Ground-space overlaps and the gap of a qutrit chain with a matrix-product ground state

On an infinite chain with the states |0⟩, |1⟩, |2⟩, Ω has amplitudes ⋯A(s₁)A(s₂)⋯, where
A(0) = [[2,0], [2,0]]
A(1) = [[2,0], [1,2]]
A(2) = [[0,1], [−2,0]]
In H = Σhᵢ, each h projects 2 adjacent sites on the kernel of their density matrix in Ω. Bound the bulk gap Δ.

All bounds are rounded outwards (lower ones down, upper ones up). Percentages come from the printed bounds.

The entries of A(s₁)A(s₂) give the 2-site states that occur in Ω:
(1,1): 4|00⟩ + 4|01⟩ + 4|10⟩ + 4|11⟩ + 2|20⟩ + |21⟩ − 2|22⟩
(1,2): 2|02⟩ + 2|12⟩ + 2|21⟩
(2,1): 4|00⟩ + 4|01⟩ + 6|10⟩ + 4|11⟩ − 4|12⟩ − 4|20⟩ − 4|21⟩
(2,2): 2|02⟩ + 4|11⟩ + |12⟩ − 2|22⟩
They span 4 of 9 dimensions. Products of length 2 span all 2×2 matrices and 3 sites have exactly 4 zero-energy states. So on any longer stretch those differ only by their end indices, and Ω is the infinite chain's only one.

Lower bounds. Let εₘ be the least nonzero level of m consecutive terms with open ends. Terms more than 1 apart commute, so their products are ≥ 0, and ‖h‖ ≤ 1. Squaring the block and adding its translates, as Knabe did, then gives Δ ≥ (mεₘ − 1)/(m − 1), which no length below makes positive. A semidefinite program also finds a γ for which H² − γH splits into positive m-term pieces and positive distant products, so Δ ≥ γ.
m | largest matrix | εₘ ≥ | unknowns in the program | γ | seconds
2 | 27 | 0.1849 | 15 | fails (≈ −0.29) | <0.01
3 | 81 | 0.1260 | 276 | 0.0248 | 0.1
4 | 243 | 0.0980 | 3003 | 0.0404 | 8
5 | 729 | 0.0823 | – | not run | 0.4

The transfer map E(X) = ΣA(s)XA(s)ᵀ is [[8,0,0,1], [6,4,−2,0], [6,−2,4,0], [9,2,2,4]] on X₁₁,X₁₂,X₂₁,X₂₂. From (x − 6)(x − 10)(x² − 4x + 7) = 0 its top eigenvalue is λ = 10, with left eigenvector L = [[24,1], [1,4]] and right R = [[4,3], [3,8]]. The next in modulus is 6, so the correlation length is 1.96.

Inner products of n-site ground states are entries of Eⁿ:
E²: [[73,2,2,12], [60,20,−16,6], [60,−16,20,6], [132,12,12,25]]
E³: [[716,28,28,121], [558,124,−92,84], [558,−92,124,84], [1425,74,74,232]]
E⁴: [[7153,298,298,1200], [5412,848,−448,894], [5412,−448,848,894], [14376,612,612,2353]]
They fix δ = ‖G_XY G_YZ − G_XYZ‖, where G projects on the zero-energy states of adjacent stretches X, Y, Z. Following Fannes, Nachtergaele and Werner, cover the chain by blocks XY of m terms, s = |X| = |Z| sites apart. Each is at least εₘ(1 − G), and those projectors add up to an operator with gap at least 1 − 2δ. Averaging over the s placements gives Δ ≥ (s/m)εₘ(1 − 2δ):
2+1+2 sites: δ ≤ 0.806, no bound
2+2+2 sites: δ ≤ 0.498, Δ ≥ (2/3)·0.1260·0.004 ≥ 0.000336
3+2+3 sites: δ ≤ 0.522, no bound
3+3+3 sites: δ ≤ 0.311, Δ ≥ (3/5)·0.0823·0.378 ≥ 0.0186
Nachtergaele's martingale method instead sorts an excitation by the leftmost site Z at which it leaves the ground space. If YZ has n sites and m terms, X is infinite and δ√n < 1, then Δ ≥ εₘ(1 − δ√n)²/m:
∞+2+1 sites: δ ≤ 0.469, δ√3 ≤ 0.813, Δ ≥ 0.1849·0.187²/2 ≥ 0.00323
∞+3+1 sites: δ ≤ 0.268, δ√4 ≤ 0.536, Δ ≥ 0.1260·0.464²/3 ≥ 0.00904
∞+4+1 sites: δ ≤ 0.155, δ√5 ≤ 0.347, Δ ≥ 0.0980·0.653²/4 ≥ 0.0104
∞+5+1 sites: δ ≤ 0.0904, δ√6 ≤ 0.222, Δ ≥ 0.0823·0.778²/5 ≥ 0.00996

One site has density matrix [[480,500,70], [500,616,67], [70,67,244]]/1340. A single mode Σₓe^(ikx)(Oₓ − ⟨O⟩)Ω is orthogonal to Ω, so Δ is at most its energy f/S, where f and S are the Fourier sums over all x of ⟨O₀†HOₓ⟩ and of the connected Cₓ = ⟨O₀†Oₓ⟩. Cₓ and S come from unrounded values:
O | ⟨O⟩ | C₀, C₁, C₂ | f | k | S | Δ ≤
|0⟩⟨0| | 24/67 | 0.230, 0.0150, 0.000642 | 0.2795 − 0.08443 cos k | 0 | 0.2586 | 0.755
|0⟩⟨1| | 25/67 | 0.320, 0.0160, 0.000174 | 0.368 − 0.0933 cos k | 0 | 0.345 | 0.797
|0⟩⟨2| | 7/134 | 0.179, 0.0107, 0.0268 | 0.153 − 0.0605 cos k | 0 | 0.337 | 0.275
|1⟩⟨0| | 25/67 | 983/4489, 0.0160, 0.000174 | 0.327 − 0.0265 cos k | 0 | 0.244 | 1.24
|1⟩⟨1| | 154/335 | 0.248, 0.00599, −0.000699 | 0.398 − 0.0522 cos k | 0 | 0.257 | 1.35
|1⟩⟨2| | 1/20 | 0.180, 0.0777, 0.0552 | 0.156 − 0.0125 cos k | 0 | 0.604 | 0.238
|2⟩⟨0| | 7/134 | 0.355, 0.0107, 0.0268 | 0.259 − 0.0629 cos k | 0 | 0.513 | 0.383
|2⟩⟨1| | 1/20 | 0.457, 0.0777, 0.0552 | 0.346 − 0.0103 cos k | 0 | 0.882 | 0.381
|2⟩⟨2| | 61/335 | 0.149, 0.00684, −0.00462 | 0.1438 − 0.02487 cos k | π/3 | 0.1656 | 0.794
Optimizing a plane wave of one tensor that replaces the A's on 1, 2, 3, 4, 5 sites (8, 24, 72, 216, 648 parameters, 2 s) gives Δ ≤ 0.0456, 0.0435, 0.0433, 0.0432, 0.0432 at k = 0.

So 0.0404 ≤ Δ ≤ 0.0432, a width of 6.5% of the upper bound. Overlapping blocks reach 43% of the upper bound, and the martingale method 24%.